Casimir bounds for Mn₄ as a triangle with a dangling site

Sites 1, 2, 3 are Mn⁴⁺ (s = 3/2); site 4 is Mn³⁺ (s = 2). H = Σ J Sᵢ·Sⱼ over 4 bonds (model values, cm⁻¹):
J = 30 on 3–4
J = −20 on 1–2, 1–3, 2–3
Bound E₀, the lowest of its 320 energies, by splitting H into solvable pieces.

Bounds are rounded outwards (lower ones down, upper ones up). Gaps, the slack and its shares come from the printed numbers.

If H is a sum of pieces, E₀ is at least the sum of their lowest eigenvalues. S(A) sums the spins on the sites A, so S(A)² = Σ s(s+1) + 2Σ Sᵢ·Sⱼ. Two such spins of sizes a and b, coupled to c (written a ⊗ b → c), have S(A)·S(B) = [c(c+1) − a(a+1) − b(b+1)]/2. Images are under (1 2).

Minimizing each bond, E₀ ≥ −3×20×(3/2)×(3/2) − 30×(3/2)×(2 + 1) = −270. Stars such as S₃·S(1,2,4) gain nothing. Triangles such as S(1,2,3)² gain nothing.

Any state's mean energy bounds E₀ from above. A collinear state with 4 down satisfies every bond and gives −90 − 3×45 = −225. In a coupled state Sᵢ acts as gᵢS(A) (projection theorem), with g = 1 at first. Joining A to B adds the energy K times the product S(A)·S(B), where K = Σ J gᵢgⱼ over the bonds between them:
  Align S(1,2,3) to 9/2: g = 1/3, inner bonds −3×20×2.25 = −135.
  S(1,2,3) with S₄, 9/2 ⊗ 2 → 5/2: product (8.75 − 24.75 − 6)/2 = −11, K = 30×(1/3) = 10, energy −110.
So E₀ ≤ −135 − 110 = −245, with S = 5/2.

method | certified E₀ | relative gap to −253.45
4 bonds | ≥ −270.00 | 6.5%
+ 6 stars | ≥ −270.00 | 6.5%
+ 1 triangle | ≥ −270.00 | 6.5%
+ mixtures of S(A)², S(B)², S(A)·S(B) (<0.1 s) | ≥ −270.00 | 6.5%
SDP, ⟨O†O⟩ ≥ 0 for O linear in the spins (4 moments, <0.1 s) | ≥ −367.31 | 45%
SDP, O quadratic (17 moments, <0.1 s) | ≥ −253.82 | 0.15%
collinear | ≤ −225.00 | 11%
coupled | ≤ −245.00 | 3.3%
diagonalization (blocks ≤ 12, <0.1 s) | −253.46 to −253.45 | 0

Uncertified ⟨Sᵢ·Sⱼ⟩, averaged over images, in the ground state (coupled state in brackets): 2.25 (2.25) on 1–2, 2.12 (2.25) on 1–3, −4.13 (−3.67) on 3–4. The last split's slack, −253.45 + 270 = 16.55, divides among its pieces by how far their means in that state (from unrounded correlations) exceed their minima:
piece | mean | minimum | share with images
30 S₃·S₄ | −123.8 | −135 | 68%
−20 S₁·S₃ | −42.32 | −45 | 32%
−20 S₁·S₂ | −45 | −45 | 0%

Diagonalization finds S = 5/2 for the ground state. It puts other total spins, led by 7/2, above −227.79, so at least 25.66 cm⁻¹ higher.